H₄³⁺ as a regular tetrahedron: a lower bound from the local energy, built term by term

An electron moves around these fixed nuclei, with positions (x, y, z) in bohr:
  1: charge 1 at (0.5, 0, 0.35)
  2: charge 1 at (0, 0.5, −0.35)
  3: charge 1 at (0, −0.5, −0.35)
  4: charge 1 at (−0.5, 0, 0.35)
E is the ground-state energy. In atomic units, without the constant repulsion between the nuclei, H = −∇²/2 + V, where V is the sum over the nuclei of −(charge)/(distance from the nucleus). Write Δ for ∇².
A variational calculation with many Gaussians gives E ≈ −3.6802 (computed). The task is to prove a lower bound without a basis set.

Terms that are alike share a coefficient, and are written as sums:
  Σ is over all the nuclei
  Σ_K is over the pairs (1, 2), (1, 3), (1, 4), (2, 3), (2, 4) and (3, 4), 0.99 apart
  Σ_T is over the triples (1, 2, 3), (1, 2, 4), (1, 3, 4) and (2, 3, 4)
Inside a sum, a, b and d are the electron's distances from the first, second and third nucleus. So |∇a| = 1 and Δa = 2/a, and c = ∇a·∇b is the cosine of the angle between the directions to the two nuclei. Also r² = x² + y² + z².

The local energy of φ = exp(−S) is
  W = Hφ/φ = V + ΔS/2 − |∇S|²/2.
For any state ψ, integration by parts gives ⟨ψ|H − W|ψ⟩ = ∫|∇ψ − ψ∇φ/φ|²/2 ≥ 0, so E ≥ inf W (Barta's inequality). Here S must be finite inside the region. It may have cusps, but no kink across a surface, which would add a delta function to W. W is concave in the coefficients of S, so optimizing them is a convex problem with one constraint for each configuration, and only a few constraints are active. Adding a multiple of f to S changes W at the rate Δf/2 − ∇S·∇f. It can raise the best bound by at most its coefficient times the sum of these rates, weighted by the active constraints' Lagrange multipliers. Limits are for ε → 0⁺. Where W diverges, the constraint is that its leading coefficient is not negative, and the rates are those of that coefficient. The rates use the printed coefficients. Multipliers and optimized values are only computed. The multipliers add up to 1, apart from those where W diverges, and negligible ones are left out. “Proved” means that W ≥ the bound was verified for all configurations by interval arithmetic on boxes, with 1/r as a coordinate far away, and with each pole bounded through its coefficient. Proved bounds are rounded down, and the gaps and their percentages come from the bounds and E as printed.

Start with S = α Σ(a), a product of orbitals on all the nuclei. W's poles at the nuclei must not be negative, so α ≥ 1. But far away all the ∇a are parallel, so |∇S|² tends to at least 16, and the best bound is only −8. S needs each cusp only near its own nucleus.

Each new term comes from a scan of simple ones, with additive constants sized from the variational calculation. Every candidate in turn is added, with all the coefficients roughly optimized, and one is picked by how close its bound comes to the computed E, with a penalty for a long formula. The other candidates shown are sampled afterwards, favouring those that gain, but leaving out any that beat it or nearly tie. Pairs of the candidates shown are tried too, though some may be skipped. A pair is kept only if it looks clearly better than those tried that include the term picked and have no tiny coefficient. The search also tries dropping a term that it added earlier, or changing any additive constant in it. These tries are reported only when they are adopted.

Round 1. About 60 candidates are tried for a term βf, including these:
  f = 1/(0.5 + r²), Δf = 8r²/(0.5 + r²)³ − 6/(0.5 + r²)².
  f = Σ_T(1/(a + b + d)).
  f = ln(Σ(exp(−a))), for which, with m for the sum, ∇m = Σ((−exp(−a))∇a), Δm = Σ((1 − 2/a) exp(−a)) and Δf = Δm/m − |∇m|²/m².
  f = Σ_T(abd/(a + b + d)²).
With all the coefficients optimized again:
  f | best β | bound
  1/(0.5 + r²) | no gain (meaning under about 1% of what is left to gain)
  Σ_T(1/(a + b + d)) | −0.14 | −6.48
  ln(Σ(exp(−a))) | −2.1 | −3.77
  Σ_T(abd/(a + b + d)²) | 1.3 | −4.15
Keep ln(Σ(exp(−a))), so that S = α Σ(a) + β ln(Σ(exp(−a))).
With β = −2.1 and α = 0.06, E ≥ −3.773 is proved, which leaves a gap of 0.093 to the computed E.
At the optimum, the active constraints are:
  (1) (0, 0.5, 0.35), 0.70 from nucleus 2: multiplier 0.71
  (2) (0.74, 0, 0.52), 0.29 from nucleus 1: multiplier 0.29

Round 2. About 55 candidates are tried for a term γf, including these:
  f = Σ(ln(1 + a)), Δf = Σ(2/(a(1 + a)) − 1/(1 + a)²).
  f = Σ_T(abd/(a + b + d)²).
  f = Σ(√(0.2 + a²)), Δf = Σ(3/√(0.2 + a²) − a²/((0.2 + a²)√(0.2 + a²))).
  f = ln(Σ(1/(2 + a)⁴)), for which, with m for the sum, ∇m = Σ((−4/(2 + a)⁵)∇a), Δm = Σ(20/(2 + a)⁶ − 8/(a(2 + a)⁵)) and Δf = Δm/m − |∇m|²/m².
  f = Σ(√(0.5 + a²)), Δf = Σ(3/√(0.5 + a²) − a²/((0.5 + a²)√(0.5 + a²))).
  f = 1/Σ(1/(0.3 + a)), for which, with m for the sum, ∇m = Σ((−1/(0.3 + a)²)∇a), Δm = Σ(2/(0.3 + a)³ − 2/(a(0.3 + a)²)) and Δf = 2|∇m|²/m³ − Δm/m².
  f = Σ_K(ab/(0.2 + a + b)), Δf = Σ_K(2a/(b(0.2 + a + b)) + 2b/(a(0.2 + a + b)) + 2c/(0.2 + a + b) − 2a(2 + c)/(0.2 + a + b)² − 2b(2 + c)/(0.2 + a + b)² + 4ab(1 + c)/(0.2 + a + b)³).
With all the coefficients optimized again:
  f | rates at (1), (2) | weighted sum | best γ | bound
  Σ(ln(1 + a)) | 0.014, −1.2 | −0.34 | −0.16 | −3.733
  Σ_T(abd/(a + b + d)²) | −0.21, 0.14 | −0.11 | −0.19 | −3.757
  Σ(√(0.2 + a²)) | 1.3, −1.8 | 0.40 | 0.096 | −3.740
  ln(Σ(1/(2 + a)⁴)) | 0.34, −0.18 | 0.19 | 0.24 | −3.733
  Σ(√(0.5 + a²)) | 1.4, −1.7 | 0.50 | 0.14 | −3.717
  1/Σ(1/(0.3 + a)) | −0.051, 0.054 | −0.021 | −0.36 | −3.766
  Σ_K(ab/(0.2 + a + b)) | −0.15, −0.45 | −0.24 | −0.072 | −3.761
Keep Σ(√(0.5 + a²)), so that S = α Σ(a) + β ln(Σ(exp(−a))) + γ Σ(√(0.5 + a²)).
With γ = 0.14, β = −2.29 and α = −0.0826, E ≥ −3.718 is proved, which leaves a gap of 0.038.
At the optimum, the active constraints are:
  (1) (0, 0.8, 0.5), 0.90 from nucleus 2: multiplier 0.62
  (2) (0, 0, 0), 0.61 from nuclei 1, 2, 3 and 4: multiplier 0.24
  (3) (0, 0.61, −0.43), 0.14 from nucleus 2: multiplier 0.14

Round 3. About 35 candidates are tried for a term δf, including these:
  f = Σ_K(ln(0.5 + (a − b)²)), Δf = Σ_K(4(a − b)/(a(0.5 + (a − b)²)) − 4(a − b)/(b(0.5 + (a − b)²)) + 4(1 − c)/(0.5 + (a − b)²) + 8(a − b)²(c − 1)/(0.5 + (a − b)²)²).
  f = 1/Σ(1/(0.3 + a)).
  f = Σ_T(abd/(a + b + d)²).
  f = Σ_T(ln(a² + b² + d²)).
  f = Σ_T(ln(a + b + d)).
With all the coefficients optimized again:
  f | rates at (1), (2), (3) | weighted sum | best δ | bound
  Σ_K(ln(0.5 + (a − b)²)) | 3.3, 32, −20 | 6.9 | 0.0045 | −3.697
  1/Σ(1/(0.3 + a)) | −0.23, 0.13, 1.2 | 0.057 | 0.076 | −3.715
  Σ_T(abd/(a + b + d)²) | −0.449, −0.243, 2.48 | 0.011 | no gain
  Σ_T(ln(a² + b² + d²)) | −6.9, 30, −6.1 | 2.1 | 0.0022 | −3.715
  Σ_T(ln(a + b + d)) | −3.87, 10.1, 1.04 | 0.17 | no gain
Keep Σ_K(ln(0.5 + (a − b)²)), so that S = α Σ(a) + β ln(Σ(exp(−a))) + γ Σ(√(0.5 + a²)) + δ Σ_K(ln(0.5 + (a − b)²)).
With δ = 0.004, γ = 0.15, β = −2.41 and α = −0.126, E ≥ −3.6974 is proved, which leaves a gap of 0.017.
At the optimum, the active constraints are:
  (1) (0.86, 0, −0.21), 0.67 from nucleus 1: multiplier 0.79
  (2) (0, 0.25, −0.17), 0.31 from nucleus 2: multiplier 0.19
  (3) (0.54, 0, 0.38), 0.050 from nucleus 1: multiplier 0.02

Round 4. Try other constants in the term Σ(√(0.5 + a²)), written as Σ(√(k + a²)):
  k = 0.2: −3.7289
  k = 1: −3.6907
  k = 3: −3.7019
Keep k = 1, so that S = α Σ(a) + β ln(Σ(exp(−a))) + γ Σ(√(1 + a²)) + δ Σ_K(ln(0.5 + (a − b)²)).
With δ = 0.005, γ = 0.148, β = −2.402 and α = −0.1054, E ≥ −3.6909 is proved, which leaves a gap of 0.011.
At the optimum, the active constraints are:
  (1) (0, 1.2, 0), 0.78 from nucleus 2: multiplier 0.32
  (2) (0, 0.25, −0.16), 0.31 from nucleus 2: multiplier 0.29
  (3) (0, 0.8, −0.05), 0.42 from nucleus 2: multiplier 0.28
  (4) (0.7, 0, 0.5), 0.25 from nucleus 1: multiplier 0.11

Round 5. About 30 candidates are tried for a term ηf, including these:
  f = Σ_T(ln(a² + b² + d²)).
  f = 1/Σ(a), for which, with m for the sum, ∇m = Σ((1)∇a), Δm = Σ(2/a) and Δf = 2|∇m|²/m³ − Δm/m².
  f = Σ_K(1/(a² + b²)), Δf = Σ_K(−12/(a² + b²)² + 8a²/(a² + b²)³ + 8b²/(a² + b²)³ + 16abc/(a² + b²)³).
  f = Σ_K((a − b)²), Δf = Σ_K(12 − 4a/b − 4b/a − 4c).
With all the coefficients optimized again:
  f | rates at (1), (2), (3), (4) | weighted sum | best η | bound
  Σ_T(ln(a² + b² + d²)) | −8.7, 21, −4.8, −7.7 | 1.1 | 0.0040 | −3.6880
  1/Σ(a) | 0.27, −0.96, 0.26, 0.33 | −0.083 | −0.033 | −3.6892
  Σ_K(1/(a² + b²)) | 5.9, −26, 8.7, 10 | −2.1 | −0.00096 | −3.6896
  Σ_K((a − b)²) | −0.56, 8.8, −1.9, −14 | 0.30 | 0.014 | −3.6877
Keep Σ_K((a − b)²), so that S = α Σ(a) + β ln(Σ(exp(−a))) + γ Σ(√(1 + a²)) + δ Σ_K(ln(0.5 + (a − b)²)) + η Σ_K((a − b)²).
With η = 0.014, δ = 0.003, γ = 0.154, β = −2.734 and α = −0.1938, E ≥ −3.688 is proved, which leaves a gap of 0.0078.

So far, S = −0.1938 Σ(a) − 2.734 ln(Σ(exp(−a))) + 0.154 Σ(√(1 + a²)) + 0.003 Σ_K(ln(0.5 + (a − b)²)) + 0.014 Σ_K((a − b)²)
gives E ≥ −3.688. The gap is 0.21% of the binding energy, −E.

The search went further. Those steps are left out, as each gained little or was not proved, but they did lead to a better bound. The best one proved is E ≥ −3.6873, which leaves a gap of 0.0071, and comes from
  S = −0.1896 Σ(a) − 2.72 ln(Σ(exp(−a))) + 0.153 Σ(√(1 + a²)) + 0.0043 Σ_K(ln(0.5 + (a − b)²)) + 0.013 Σ_K((a − b)²) − 0.0005 Σ_K(ln(0.2 + (a − b)²)).